The quadrupole polarizability of a two-scale Coulomb well, in three dimensions

One particle moves in the 3D continuum with H = −½∇² + V and V = −1/(3r) + [4/9 − 2/(3r)]/[1 + (1/3) exp(2r/3)]. The positive function ψ = exp(−r) + (1/3) exp(−r/3) solves Hψ = Eψ with E = −1/18, and so is the ground state. For W = r² P₂(cos θ), bound α = 2⟨Wψ|(H − E)⁻¹|Wψ⟩/⟨ψ|ψ⟩ from both sides, using only averages in ψ. Bounds are rounded outwards. Widths are taken from the printed bounds; other table entries, intermediate steps and diagnostics use unrounded values.

As an exception, percentages come from the printed numbers.

The density ψ² has ⟨r²⟩ = 1587/100, ⟨r³⟩ = 8601/80, ⟨r⁴⟩ = 29421/32, ⟨r⁵⟩ = 6024501/640 and ⟨r⁶⟩ = 35701407/320. With u = rψ′/ψ, ⟨u²r²⟩ = 3663/32, ⟨u²r³⟩ = 141435/128 and ⟨u²r⁴⟩ = 4073013/320, and by parts ⟨2urᵏ⟩ = −(k + 3)⟨rᵏ⟩. The angular factor Y = P₂(cos θ) has mean square 1/5, and −r²∇²Y = 6Y.

For a trial response Fψ, the energy above E is ½⟨|∇F|²⟩, so Hylleraas's principle reads α ≥ ⟨4FW − |∇F|²⟩. With F = f(r)Y this is (1/5)⟨4fr² − f′² − 6f²/r²⟩. The best multiple of r² gives Kirkwood's α ≥ (1/5)×(29421/16)²/(1587/10) = 288531747/67712 ≈ 4261. Adding r³ gives the matrix [1587/10, 25803/20; 25803/20, 441315/32] and source v = (29421/16, 6024501/320), so f = 2.042 r² + 1.174 r³ and α ≥ (1/5)×25859.0 ≈ 5171.8.

From above, take any flow J that carries the induced charge, −∇·(ψ²J) = 2ψ²W. Then ⟨4FW − |∇F|²⟩ = ⟨|J|² − |J − ∇F|²⟩, so α ≤ ⟨|J|²⟩ (Thomson's principle), with no need for a gap. For J = aY r̂ + br∇Y, any a(r) fixes 6b = 2r³ + ra′ + (2 + 2u)a, and α ≤ (1/5)⟨a² + 6b²⟩. A purely angular flow gives α ≤ (2/15)⟨r⁶⟩ = 11900469/800 ≈ 14880. For a = cr, the bound is (1/30)[35701407/80 − 2×(29421/4)c + Bc²], with B = 4×(3663/32) − 15×(1587/100) = 8793/40. At c = 32690/977 it is α ≤ 6673. Two terms have B = [8793/40, 294327/160; 294327/160, 393057/20] and the source 4v, so a = 6.432 r + 3.230 r² and α ≤ 5191.3.

With n terms on each side (powers 2, 3, 4, 5, … in f, and one lower in a):
n | ms | α ≥ | α ≤ | width/α
1 | 1 | 4260 | 6680 | 47%
2 | 2 | 5171 | 5192 | 0.41%
3 | 4 | 5178.0 | 5184.5 | 0.13%
4 | 8 | 5179.1 | 5181.0 | 0.037%
6 | 20 | 5179.21 | 5179.82 | 0.012%
8 | 35 | 5179.39 | 5179.74 | 0.0068%
12 | 73 | 5179.458 | 5179.474 | 0.00031%

Before rounding, the width is exactly ⟨|J − ∇F|²⟩. The flow accounts for 62% of it at n = 1 and 60% at n = 2. Kirkwood's value, 288531747/67712, is 18% too low. Read backwards with the last row, Unsöld's α ≤ 2⟨W²⟩/Δ limits the gap Δ from E to this channel's spectrum to at most 0.07101, which says less than the continuum's threshold, 1/18 above E.